Temple and Schur bounds for Mn₃ as a triangle

All 3 sites are Mn²⁺ (s = 5/2). H = Σ J Sᵢ·Sⱼ over 3 bonds (model values, cm⁻¹):
J = 8 on 1–2
J = 7 on 1–3
J = 4 on 2–3
Bound E(S), the lowest energy of total spin S, and find the ground state's spin.

Bounds are rounded outwards (lower ones down, upper ones up), and the squared elements w and the terms of Schur's sum are rounded up. Errors and differences come from the printed numbers.

With S(…) summing spins, H is H₀ = 4 S₂·S₃ + 7 S₁·S(2,3) plus V = S₁·S₂. If S(2,3) has spin a, H₀ has Kambe's levels ε = −1.5 a(a+1) + 3.5 S(S+1) − 65.625. Also S₁·S₂ ≥ −(5/2)×(5/2 + 1) = −8.75.

By Weyl, a sector's nth level is at least its nth ε − 8.75; ρ is this bound for n = 2. Its first Kambe state has ⟨H⟩ = η ≥ E, where each bond of V adds J × projection factors × the dot product of the groups it joins. V's squared elements w to other states follow from 6j symbols, and only nonzero ones are listed. Temple gives E ≥ η − Σw/(ρ − η) if η < ρ. The Schur complement gives E ≥ L if L < ρ and Σ w/(ε − 8.75 − L) ≤ η − L.

S = 3/2, 4 multiplets: a = 4 at ε = −82.5, 3 at −70.5, 2 at −61.5, 1 at −55.5.
  η = −82.5 + 1×(1/2)×(−25/2) = −88.75, and ρ = −79.25.
  To a = 3 at −70.5: w < 2.679
  Temple: E ≥ −88.75 − 2.679/9.5 ≥ −89.032.
  Schur: L = −89.025 works, as 2.679/9.775 ≤ 0.2741 ≤ 0.275.

S = 5/2, 6 multiplets: a = 5 at ε = −80, 4 at −65, 3 at −53, 2 at −44, …
  η = −80 + 1×(1/2)×(−15) = −87.5, and ρ = −73.75.
  To a = 4 at −65: w < 1.91
  Temple: E ≥ −87.5 − 1.91/13.75 ≥ −87.639.
  Schur: L = −87.638 works, as 1.91/13.888 ≤ 0.1376 ≤ 0.138.

S = 1/2, 2 multiplets: a = 3 at ε = −81, 2 at −72.
  η = −81 + 1×(1/2)×(−10) = −86, and ρ = −80.75.
  To a = 2 at −72: w = 27/16 = 1.6875
  Temple: E ≥ −86 − 1.6875/5.25 ≥ −86.322.
  Schur: L = −86.304 works, as 1.6875/5.554 ≤ 0.3039 ≤ 0.304.

Diagonalization certifies −88.942157 ≤ E(3/2) ≤ −88.942156. Errors from that upper end, relative to η − E ≈ −88.75 + 88.942156 = 0.192156, with Schur and Ritz keeping the lowest Kambe states exactly:
  Weyl: ≥ −91.25 (1201%)
  Temple: ≥ −89.032 (47%)
  1 state: ≥ −89.025 (43%), ≤ −88.75 (100%)
  2 states: ≥ −88.9433 (0.60%), ≤ −88.9387 (1.8%)
  3 states: ≥ −88.942168 (<0.01%), ≤ −88.942119 (0.019%)
Second-order perturbation theory, −88.75 − 2.679/12 ≈ −88.973, is too low by 16% of η − E.

For other spins Weyl gives E(7/2) ≥ −64.25 from a = 5, E(9/2) ≥ −32.75 from a = 5, E(11/2) ≥ 5.75 from a = 5, and no less for the rest. So S = 3/2 is lowest, by between −87.638 + 88.942156 = 1.304156 and −87.5 + 88.942157 = 1.442157 cm⁻¹.